Completing the square for a particle on the 4-sphere

(a) A particle on the unit 4-sphere has H = −∇² + V with V = 6 cos θ + cos²θ − 2 cos³θ (ħ²/2m = 1), where θ is the angle from a pole. E₀ is its lowest energy. Bound E₀ from below by factorizing H, and from above by a trial state.
(b) As in (a), with V = 6 cos θ + cos²θ − 6 cos³θ.

Bounds are rounded outwards (lower ones down, upper ones up). Gaps, and the percentages by which bounds miss, come from the rounded numbers as printed.

(a) The ground state has no node, so work among functions of θ alone. Here ∇²ψ = ψ″ + 3ψ′ cot θ, with weight sin³θ. With c = cos θ ∈ [−1, 1], V = −2c³ + c² + 6c.

For real W(θ), integrating ‖ψ′ + Wψ‖² by parts gives H = A†A + U, with A = d/dθ + W and U = V + div W − W², where div W = W′ + 3W cot θ. As A†A ≥ 0, E₀ ≥ inf U, and a number lies under U if the difference can be written with no negative term.

With W = a sin θ, U = −2c³ + (a² + 1)c² + (4a + 6)c − a², and inf U is largest near a = −0.916. For W = −sin θ,
  div W = −4c and W² = 1 − c²
  U = −2c³ + 2c² + 2c − 1
  U + 11/8 = −2c³ + 2c² + 2c + 3/8 = (c + 1/3)²(10/3 − 2c) + 1/216 ≥ 0
so E₀ ≥ −11/8 = −1.375.

With W = (bc + a) sin θ, U = b²c⁴ + (2ab − 2)c³ + (a² − b² + 5b + 1)c² + (−2ab + 4a + 6)c − a² − b, and inf U is largest near a = −1.09 and b = −0.416. For W = (−5c/12 − 13/12) sin θ,
  div W = −25c²/12 − 13c/3 + 5/12 and W² = −25c⁴/144 − 65c³/72 − c² + 65c/72 + 169/144
  U = 25c⁴/144 − 79c³/72 − c²/12 + 55c/72 − 109/144
  U + 31/30 = (c + 1/2)²[(1 − c)(79/72 − 25c/144) + 9/5312] + (15/332)(c − 23/120)² ≥ 0
so E₀ ≥ −31/30 > −1.034.

Upper bound. The mean energy of any trial state is at least E₀. Take ψ = 1 − c, so that ψ′ = sin θ. Averaging over the normalized measure, ⟨cⁿ⁺²⟩/⟨cⁿ⟩ = (n + 1)/(n + 5) and odd moments vanish, so ⟨c²⟩ = 1/5 and ⟨c⁴⟩ = 3/35. Then
  norm = ⟨c² − 2c + 1⟩ = 1/5 + 1 = 6/5
  kinetic = ⟨−c² + 1⟩ = −1/5 + 1 = 4/5
  potential = ⟨−2c⁵ + 5c⁴ + 2c³ − 11c² + 6c⟩ = 3/7 − 11/5 = −62/35
and E₀ ≤ (4/5 − 62/35)/(6/5) = −17/21 < −0.809.

A more flexible state does better. Take ψ = 1 − 9c/8 + 3c²/8, so that ψ′ = (9/8 − 3c/4) sin θ. With ⟨c⁶⟩ = 1/21 as well,
  norm = ⟨9c⁴/64 − 27c³/32 + 129c²/64 − 9c/4 + 1⟩ = 27/2240 + 129/320 + 1 = 317/224
  kinetic = ⟨−9c⁴/16 + 27c³/16 − 45c²/64 − 27c/16 + 81/64⟩ = −27/560 − 9/64 + 81/64 = 603/560
  potential = ⟨−9c⁷/32 + 117c⁶/64 − 129c⁵/32 + 93c⁴/64 + 251c³/32 − 25c²/2 + 6c⟩ = 39/448 + 279/2240 − 5/2 = −2563/1120
and E₀ ≤ (603/560 − 2563/1120)/(317/224) = −1357/1585 < −0.856.

So −1.034 ≤ E₀ ≤ −0.856, a gap of 7.8% of the zero-point energy (2.29). Numerically (uncertified) E₀ ≈ −0.8578. On the same scale the lower bounds −1.375 and −1.034 miss it by 23% and 7.7%, and the upper bounds −0.809 and −0.856 by 2.1% and 0.079%. In the numerical state, and for the last W, ⟨A†A⟩ makes up 1% of E₀ + 31/30 and ⟨U + 31/30⟩ the other 99%.

(b) With c = cos θ ∈ [−1, 1], V = −6c³ + c² + 6c.

With W = a sin θ, U = −6c³ + (a² + 1)c² + (4a + 6)c − a², and inf U is largest near a = −0.557. For W = −(1/2) sin θ,
  div W = −2c and W² = 1/4 − c²/4
  U = −6c³ + 5c²/4 + 4c − 1/4
  U + 4/3 = −6c³ + 5c²/4 + 4c + 13/12 = (c + 5/12)²(959/156 − 6c) + (4/39)(c − 19/48)² ≥ 0
so E₀ ≥ −4/3 > −1.334.

With W = (bc² + a) sin θ, U = b²c⁶ + (2ab − b²)c⁴ + (6b − 6)c³ + (a² − 2ab + 1)c² + (4a − 2b + 6)c − a², and inf U is largest near a = −0.690 and b = 1.09. For W = (c² − 2/3) sin θ,
  div W = 6c³ − 14c/3 and W² = −c⁶ + 7c⁴/3 − 16c²/9 + 4/9
  U = c⁶ − 7c⁴/3 + 25c²/9 + 4c/3 − 4/9
  U + 467/729 = c⁶ − 7c⁴/3 + 25c²/9 + 4c/3 + 143/729 = (c + 1/3)²[(c² − c/3 − 6/5)² + (13/45)(c + 41/39)² + 2/325] + 8c²/27 ≥ 0
so E₀ ≥ −467/729 > −0.641.

Upper bound. Take ψ = 1 − 2c/3, so that ψ′ = (2/3) sin θ. Averaging over the normalized measure, ⟨cⁿ⁺²⟩/⟨cⁿ⟩ = (n + 1)/(n + 5) and odd moments vanish, so ⟨c²⟩ = 1/5 and ⟨c⁴⟩ = 3/35. Then
  norm = ⟨4c²/9 − 4c/3 + 1⟩ = 4/45 + 1 = 49/45
  kinetic = ⟨−4c²/9 + 4/9⟩ = −4/45 + 4/9 = 16/45
  potential = ⟨−8c⁵/3 + 76c⁴/9 − 14c³/3 − 7c² + 6c⟩ = 76/105 − 7/5 = −71/105
and E₀ ≤ (16/45 − 71/105)/(49/45) = −101/343 < −0.294.

So −0.641 ≤ E₀ ≤ −0.294, a gap of 21% of the zero-point energy (1.68). Numerically (uncertified) E₀ ≈ −0.3236. On the same scale the lower bounds −1.334 and −0.641 miss it by 60% and 19%, and the upper by 1.8%. In the numerical state, and for the last W, ⟨A†A⟩ makes up 12% of E₀ + 467/729 and ⟨U + 467/729⟩ the other 88%.